One qubit and two modes with anisotropic and transverse coupling

With Pauli matrices X, Y, Z and untruncated oscillators a and b, in units of a's quantum,
H = Z + a†a + 0.5b†b + [(0.8X − 0.4iY)a† + h.c.] + X(b + b†).
Bound the ground energy E from below, by sums of squares and by constraints on the ground state's moments.

Bounds are rounded outwards (lower ones down, upper ones up). Gaps and percentages come from the printed numbers, unless stated otherwise.

H is real and commutes with Z(−1)^(a†a + b†b). A Ritz state with up to 25 quanta gives E ≤ −2.74402, which is S ≈ 1.74 below the uncoupled level at −1.000. Dropping the squares A†A with A = 0.8X − 0.4iY + a and 0.5A†A with A = 2X + b leaves −2.8 + 0.36Z, so E ≥ −3.1600, a gap of 0.24 S.

Any other squares A†A may be dropped too, if what remains acts on the qubit alone. Letting A combine a, a†, b, b† and qubit operators of the same symmetry gives −2.8485, closing 75% of that gap. Further terms in A, the best pair first:
Zb and Zb†: −2.7662, 95% closed (in their place, the pair with Za would reach about −2.7881).
Za and Za†: −2.7650, 95% closed.

Pruned and rounded, such a certificate is H = R + Σ Qᵢⱼvᵢ†vⱼ, with Q positive semidefinite and given by its lower triangle:
v = (X, iY, a, a†, b, b†, Zb, Zb†),
Q = [0.872; −0.507, 1.887; 0.804, −0.291, 0.992; −0.004, 0.109, 0, 0.008; 0.045, −0.014, −0.002, 0.002, 0.013; 0.035, −0.005, −0.002, 0.002, 0.009, 0.009; −0.076, 0.897, 0.002, 0.058, 0.007, 0.009, 0.466; −0.085, 0.023, −0.058, −0.002, −0.009, −0.007, −0.009, 0.012].
Expanding reproduces H's terms with oscillators, for example:
Xa: 0.804 − 0.004 = 0.8
iYa: 0.291 + 0.109 = 0.4
Xb: 0.045 + 0.035 + 0.897 + 0.023 = 1
a†a: 0.992 + 0.008 = 1
b†b: 0.013 + 0.009 + 0.466 + 0.012 = 0.5
iYb: 0.076 − 0.085 + 0.014 − 0.005 = 0
ab: −0.002 + 0.002 = 0
b†a: −0.002 + 0.002 = 0
b²: 0.009 − 0.009 = 0
Zab: −0.058 + 0.058 = 0
What remains is R = −2.788, so E ≥ −2.788. This short version closes 89% of the first gap.

Allowing every A that is linear in the oscillators is the same as minimizing ⟨H⟩ over moments of degree 2 with all ⟨A†A⟩ ≥ 0, and gives −2.7650. An eigenstate also has ⟨[H, O]⟩ = 0, which that optimum violates. Of the most violated cases, these four gain most, with shares from unrounded bounds:
[H, Xb] = −1 − 0.5Xb + 2iYb + 0.8(Zab − Za†b) has the mean 0.072. Imposed alone, it closes 26% of what is left.
[H, Xa] = −0.8 − 0.4Z − Xa + 2iYa + 0.8(Za² − Za†a) has the mean 0.035. Imposed alone, it closes 3.4% of what is left.
[H, iYb] = −Z + 2Xb − 0.5iYb − 1.6(Zab + Za†b) − 2(Zb² + Zb†b) has the mean 0.070. Imposed alone, it closes under 1% of what is left.
[H, iYa] = −0.4 − 0.8Z + 2Xa − iYa − 1.6(Za² + Za†a) − 2(Zab + Zb†a) has the mean 0.028. Imposed alone, it closes under 1% of what is left.
A ground state has ⟨O†[H, O]⟩ ≥ 0 as well, since O cannot lower its energy. The cases that limit the fourth moments are
O = a²: ⟨1.6Xa†²a − 0.8iYa†²a + 2a†²a²⟩ ≤ 0.
O = ab: ⟨Xa†b†a + 0.8Xa†b†b − 0.4iYa†b†b + 1.5a†b†ab⟩ ≤ 0.
O = b²: ⟨2Xb†²b + b†²b²⟩ ≤ 0.

In the table O runs over the products whose commutator fits the degree, and ⟨Oᵢ†[H, Oⱼ]⟩ is a positive matrix.
constraints | moments | lower bound | gap/S | time
degree 2: squares | 17 | −2.7650 | 0.012 | 9 ms
and [H, O] | 17 | −2.7496 | 0.0032 | 10 ms
and O†[H, O] | 17 | −2.7496 | 0.0032 | 20 ms
degree 4: squares alone | 75 | −2.7650 | 0.012 | 40 ms
and O†[H, O] for O = a², ab, b² | 75 | −2.7469 | 0.0017 | 30 ms
and [H, O] | 75 | −2.7451 | 6.2e-4 | 30 ms
and O†[H, O] | 75 | −2.74416 | 8.0e-5 | 60 ms
Squares of degree 4 alone gain nothing, as their quartic terms cannot cancel. The solver's residuals are bounded with the ground state's ‖aᵏψ‖ ≤ 1.2ᵏ and ‖bᵏψ‖ ≤ 2ᵏ, which follow from taking those powers for O. Maximizing ⟨H⟩ under the last row's constraints gives E ≤ −2.74384 with no trial state.

With ⟨H⟩ held below the Ritz bound, the sixth row encloses these moments of the equal mixture of ground states:
moment | first row's optimum (uncertified) | proved
⟨Z⟩ | −0.237 | [−0.197, −0.187]
⟨Xa⟩ | −0.741 | [−0.766, −0.758]
⟨iYa⟩ | 0.008 | [−0.026, −0.018]
⟨Xb⟩ | −1.910 | [−1.93, −1.91]
⟨a²⟩ | 0.596 | [0.599, 0.603]
⟨a†a⟩ | 0.581 | [0.607, 0.617]
⟨b†b⟩ | 3.780 | [3.78, 3.86]